A strict-correlation bound on the ground state of three electrons hopping on 12 sites of a square lattice

A finite lattice model has three spin-½ electrons, at most two per site. The sites are A (3,0), B (3,1), C (0,2), D (1,2), E (2,2), F (3,2), G (4,2), H (0,3), J (1,3), K (2,3), L (3,3), M (1,4):

        A
        B
  C D E F G
  H J K L
    M

The softened Coulomb pair energy 240/(r + 2) is rounded to w = 80, 70, 60, 57, 50, 48, 46, 43, 40, 39, 38, 37 at squared distances r² = 1, 2, 4, 5, 8, 9, 10, 13, 16, 17, 18, 20. A pair on one site has w = 120. A trap 4r² around E gives the rounded site energies v = A 20, B 8, C 16, D 4, E 0, F 4, G 16, H 20, J 8, K 4, L 8, M 20. With n_i counting the particles on site i, the Hamiltonian is Ĥ = T + Σ v_i n_i + W, where W is the total repulsion and T hops with amplitude −t = −20 along the bonds AB, BF, CD, CH, DE, DJ, EF, EK, FG, FL, HJ, JK, JM, KL. E₀ is its lowest eigenvalue.

Bounds are rounded outwards (lower ones down, upper ones up). Gaps come from the printed numbers.

The pair energies are
    A   B   C   D   E   F   G   H   J   K   L   M
A 120  80  43  50  57  60  57  38  43  46  48  37
B     120  46  57  70  80  70  43  50  57  60  43
C         120  80  60  48  40  80  70  57  46  57
D             120  80  60  48  70  80  70  57  60
E                 120  80  60  57  70  80  70  57
F                     120  80  46  57  70  80  50
G                         120  39  46  57  70  43
H                             120  80  60  48  70
J                                 120  80  60  80
K                                     120  80  70
L                                         120  57
M                                             120

Upper bounds. Without hopping, the best configuration (list of occupied sites) is ACL, with repulsion 43 + 48 + 46 = 137 and site energy 44, so E₀ ≤ 181. A trial vector from diagonalizing 792 states of least |S_z| gives E₀ ≤ 66.05, with ⟨n⟩ = A 0.17, B 0.33, C 0.24, D 0.31, E 0.25, F 0.42, G 0.12, H 0.24, J 0.39, K 0.27, L 0.19, M 0.07. Gaps are relative to the 114.95 that hopping gains.

Lower bounds. For any potential u, Ĥ = (T + Σ (v_i + u_i) n_i) + (W − Σ u_i n_i). The first part describes free fermions, and is at least the sum of its lowest filled levels, which are rounded down here. The second is classical, and is at least its minimum over the 352 configurations.
1. Take u = 0. The filled levels sum to −2·49.45 − 30.70 = −129.60. The classical minimum is 134, at AGH (tied with AHL). So E₀ ≥ 4.40 (gap 54%).
2. Take u = −v, which leaves bare hopping. The filled levels sum to −2·55.17 − 39.93 = −150.27. The classical minimum is 137 + 44 = 181, at ACL. So E₀ ≥ 30.73 (gap 31%).
3. Take the mean field of the trial occupations, Σ_{j≠i} w_ij ⟨n_j⟩ + 60⟨n_i⟩, rounded and shifted: u = (0, 22, 17, 39, 49, 33, 13, 17, 35, 41, 29, 16). The filled levels sum to −2·14.47 − 4.76 = −33.70. The classical minimum is 156 − 79 = 77, at EGH. So E₀ ≥ 43.30 (gap 20%).
4. Maximize over u, which is Kohn–Sham theory with the strictly correlated functional, and round: u = (0, 19, 13, 37, 44, 34, 6, 12, 33, 35, 25, 6). The filled levels sum to −2·17.72 − 7.45 = −42.89. The classical minimum is 155 − 62 = 93, at ADL (tied with 13 others). So E₀ ≥ 50.11 (gap 14%).

Before u is rounded, mixtures of the free ground states and of the classical minima share one density, A 0.13, B 0.28, C 0.23, D 0.29, E 0.25, F 0.47, G 0.16, H 0.24, J 0.40, K 0.26, L 0.21, M 0.10 (uncertified; rounding makes them total 3.02). The determinant of the filled levels is itself a trial state, with energy at most 71.6. The gap of 15.94 has two sources: the trial vector lies 3.81 above step 4's sum of levels and 12.13 above its classical minimum. Eight of the vector's likeliest configurations are
configuration | repulsion W | Σu | W − Σu above its minimum | probability
DFJ | 60 + 80 + 57 = 197 | 104 | 0 | 0.024
BDJ | 57 + 50 + 80 = 187 | 89 | 5 | 0.020
BEJ | 70 + 50 + 70 = 190 | 96 | 1 | 0.019
BJK | 50 + 57 + 80 = 187 | 87 | 7 | 0.019
CFK | 48 + 57 + 70 = 175 | 82 | 0 | 0.018
EFJ | 80 + 70 + 57 = 207 | 111 | 3 | 0.018
BDK | 57 + 57 + 70 = 184 | 91 | 0 | 0.018
CFJ | 48 + 70 + 57 = 175 | 80 | 2 | 0.018

Changing the hopping, with u optimized anew and each gap relative to that hopping's gain:
t | E₀ ≥, with u = 0 | E₀ ≥, best u | E₀ ≤ | gap
2 | 131.7 | 174.96 | 176.77 | 43%
5 | 113.1 | 156.20 | 163.79 | 44%
15 | 41.4 | 86.65 | 101.29 | 18%
20 | 4.4 | 50.11 | 66.05 | 14%
50 | −219.8 | −173.40 | −154.50 | 5.6%
200 | −1346.1 | −1299.25 | −1278.48 | 1.4%